The transverse-field Ising model on a 10-site fragment of the face-centred cubic lattice, at Γ = 0.5

With Pauli matrices on 10 sites, H = C − Γ Σ Xᵢ and C = Σ J ZᵢZⱼ over 15 bonds:
J = 2 on 1–2, 2–3, 2–5, 6–9, 8–9, 9–10
J = 1 on 2–4, 4–6, 5–7, 7–9
J = −1 on 1–5, 3–5, 5–6, 6–8, 6–10
Bound the lowest energy E₀.

Bounds are rounded outwards (lower ones down, upper ones up), and the values g(b) are rounded down before they are summed. Errors come from the printed bounds.

C is least, −19, in 2 configurations, such as {1,3,4,5,9} down, which frustrates 5–6. So −19 − 10×0.5 = −24 ≤ E₀ ≤ −19. Give each site half of its bonds' energy, of size at most ½Σ|J|. Xᵢ anticommutes with that, so E₀ ≥ −2×√(0.5² + 1²) − 4×√(0.5² + 1.5²) − 2×√(0.5² + 3²) − 2×√(0.5² + 3.5²) ≥ −21.715. That ignores frustration. Sharing out only 0.55C, and bounding the rest by C's minimum, E₀ ≥ −0.45×19 − 2×√(0.5² + 0.55²) − 4×√(0.5² + 0.825²) − 2×√(0.5² + 1.65²) − 2×√(0.5² + 1.925²) ≥ −21.322.

No off-diagonal element is positive, so E₀ ≥ min Hψ/ψ over configurations, for any ψ > 0 (Barta). Take ψ = r^(C/2) with r = 0.64. If flipping site i raises C by 2bᵢ, then Hψ/ψ = Σ g(bᵢ) with g(b) = −b/2 − 0.5×0.64ᵇ, which is at least −3.522 at b = 7, −3.035 at 6, −2.554 at 5, −2.084 at 4, −1.632 at 3, −1.205 at 2, −0.82 at 1, −0.5 at 0, −0.282 at −1, −0.221 at −2, −0.408 at −3, −0.981 at −4, −2.157 at −5, −4.276 at −6, −7.869 at −7. The worst configuration at each value of C:
C | configurations | down spins of the worst | Hψ/ψ
−19 | 2 | {1,3,4,5,9} | 2g(7) + 2g(4) + 4g(3) + 2g(2) ≥ −20.15
−17 | 8 | {2,9} | 2g(7) + 2g(4) + 4g(3) + 2g(0) ≥ −18.74
−15 | 4 | {1,3,5,9} | g(7) + g(5) + g(4) + 4g(3) + 2g(2) + g(−2) ≥ −17.319
−13 | 8 | {2,6,7,8} | g(7) + g(4) + 4g(3) + 3g(2) + g(−3) ≥ −16.157
−11 | 42 | {1,3,4,9} | g(7) + g(6) + 3g(3) + g(2) + 2g(1) + g(0) + g(−4) ≥ −15.779
−9 | 40 | {2,4,5,9} | g(7) + g(4) + 2g(3) + g(2) + 3g(1) + g(0) + g(−4) ≥ −14.016
−7 | 44 | {2,7} | g(7) + g(6) + 2g(3) + g(2) + 2g(0) + 2g(−1) + g(−5) ≥ −14.747
−5 | 106 | {1,3,4,5} | g(7) + g(4) + 2g(3) + g(2) + 2g(0) + 2g(−1) + g(−7) ≥ −19.508
−3 | 104 | {2} | g(7) + g(4) + 2g(3) + 2g(0) + 2g(−1) + g(−2) + g(−7) ≥ −18.524
−1 | 96 | {1,3,5} | g(5) + g(4) + 2g(3) + g(0) + 2g(−1) + 2g(−2) + g(−7) ≥ −17.277
1 | 148 | {1,3,4,6,9} | 2g(3) + 4g(1) + 2g(0) + 2g(−6) ≥ −16.096
3 | 148 | {1,3,4} | g(3) + 2g(2) + 2g(1) + 2g(−1) + g(−2) + g(−4) + g(−7) ≥ −15.317
5 | 122 | {2,5} | g(3) + 2g(1) + 2g(0) + 2g(−1) + g(−2) + g(−4) + g(−7) ≥ −13.907
7 | 96 | {4} | 2g(2) + g(0) + 4g(−1) + g(−2) + g(−5) + g(−7) ≥ −14.285
9 | 44 | {1…5} | 4g(0) + 4g(−1) + 2g(−7) ≥ −18.866
11 | 10 | {} | 2g(0) + 4g(−1) + 2g(−2) + 2g(−7) ≥ −18.308
13 | 2 | {1,2,3,4,6} | 4g(−2) + 6g(−3) ≥ −3.332
So Barta's bound is E₀ ≥ −20.15.

The eigenvector certifies −19.38864 ≤ E₀ ≤ −19.38863. It has mean X ≈ 0.15, and weight ≈ 0.93 on the 2 minima of C. Optimized Barta and Rayleigh bounds, with sizes counted after symmetry, and errors from that upper end relative to the 0.38863 that it gains below −19:
  log ψ ∝ C (1 parameter): −20.121 (188%) and −18.999 (100%)
  a weight per bond (6 parameters): −19.687 (77%) and −19.324 (17%)
  + ZᵢZⱼ at distance 2 (13 parameters): −19.408 (5.0%) and −19.368 (5.3%)
  + all ZᵢZⱼ (17 parameters): −19.403 (3.7%) and −19.3793 (2.4%)
  + any function of each bᵢ (24 parameters, 0.1 s): −19.3898 (0.30%) and −19.3873 (0.34%)
Minimizing ⟨H⟩ subject only to ⟨O†O⟩ ≥ 0 needs no enumeration. It gives −19.516 (33%; 55 moments) with O spanned by 1 and single Paulis, −19.491 (26%; 109 moments) with bond ZZ too and −19.38900 (0.095%; 589 moments, 0.4 s) with all bond strings.

The two simple lower bounds at other fields, each retuned, with wC shared out among the sites and the rest bounded by C's minimum:
Γ | w | anticommutation ≥ | r | Barta ≥ | E₀ ≤
0.25 | 0.25 | −20.17 | 0.57 | −19.42 | −19.09
1 | 1 | −23.65 | 0.7121 | −22.16 | −20.54
3 | 1 | −37.45 | 0.8515 | −35.87 | −33.54
10 | 1 | −102.62 | 0.9505 | −101.77 | −100.89